Bazley's bounds for two particles in a two-dimensional trap, with van der Waals repulsion

Two particles in ℝ² have H = ½(p₁² + p₂² + r₁² + r₂²) + V in oscillator units, with V = 2000/r⁶ at distance r. E is the second level with relative angular momentum 4 (as for bosons) and an unexcited centre of mass.

Bounds are rounded outwards (lower ones down, upper ones up). Gaps come from the printed numbers.

Write the state as f(r) times the free r⁴ exp(−r²/4). On f, H = 6 + K + V, and means ⟨…⟩ have the weight r⁹ exp(−r²/2). Here Krᵏ = k rᵏ − k(k + 8) rᵏ⁻², so Kr² = −20 + 2r². ⟨Krᵏ⟩ = 0 gives ⟨r⁻⁶⟩ = 1/192, ⟨r⁻⁴⟩ = 1/48, ⟨r⁻²⟩ = 1/8, ⟨r²⟩ = 10, ⟨r⁴⟩ = 120, ⟨r⁶⟩ = 1680, ⟨r⁸⟩ = 26880 and ⟨r¹⁰⟩ = 483840.

K has eigenfunctions f₀ = 1 and f₁ = 1 − (1/10)r², at 0 and 2, and ⟨f₁²⟩ = ⟨1 − (1/5)r² + (1/100)r⁴⟩ = 1 − 2 + 6/5 = 1/5. If P projects on the first n, Schwarz's inequality gives Bazley's V ≥ P(PV⁻¹P)⁻¹P. K plus this smaller operator is an n × n matrix with all other levels untouched, so its levels are lower bounds. V⁻¹ = r⁶/2000 needs
⟨f₀|r⁶|f₀⟩ = ⟨r⁶⟩ = 1680
⟨f₀|r⁶|f₁⟩ = ⟨r⁶ − (1/10)r⁸⟩ = 1680 − 2688 = −1008
⟨f₁|r⁶|f₁⟩ = ⟨r⁶ − (1/5)r⁸ + (1/100)r¹⁰⟩ = 1680 − 5376 + 24192/5 = 5712/5.
Normalized, V⁻¹ ≈ [[0.8400, −1.127], [−1.127, 2.856]], which is inverted before rounding.
For n = 2, inverting and adding K gives [[2.530, 0.998], [0.998, 2.744]], with second eigenvalue 2.637 + √(0.107² + 0.998²) ≈ 3.641 < 4, so E − 6 ≥ 3.640.

From above, ⟨1/r⁶ − (1/10)/r⁴⟩ = 1/192 − 1/480 = 1/320 and ⟨1/r⁶ − (1/5)/r⁴ + (1/100)/r²⟩ = 1/192 − 1/240 + 1/800 = 11/4800 give the Ritz matrix [[10.417, 13.975], [13.975, 24.917]], with second eigenvalue 17.667 + √(7.25² + 13.975²) ≈ 33.411. Here are the bounds on E − 6, with gaps relative to V's shift of this level, about 2.11.
n | lower | upper | gap
2 | 3.640 | 33.411 | 1411%
3 | 3.938 | 5.243 | 62%
4 | 3.978 | 4.203 | 11%
8 | 4.106 | 4.118 | 0.57%
16 | 4.10982 | 4.11023 | 0.019%
32 | 4.1100493 | 4.1100540 | 0.00022%
Inner projections and Rayleigh–Ritz on 24 powers of r, odd ones included (0.24 s), give 4.11005145 ≤ E − 6 ≤ 4.11005163. Altogether 10.11005145 ≤ E ≤ 10.11005163.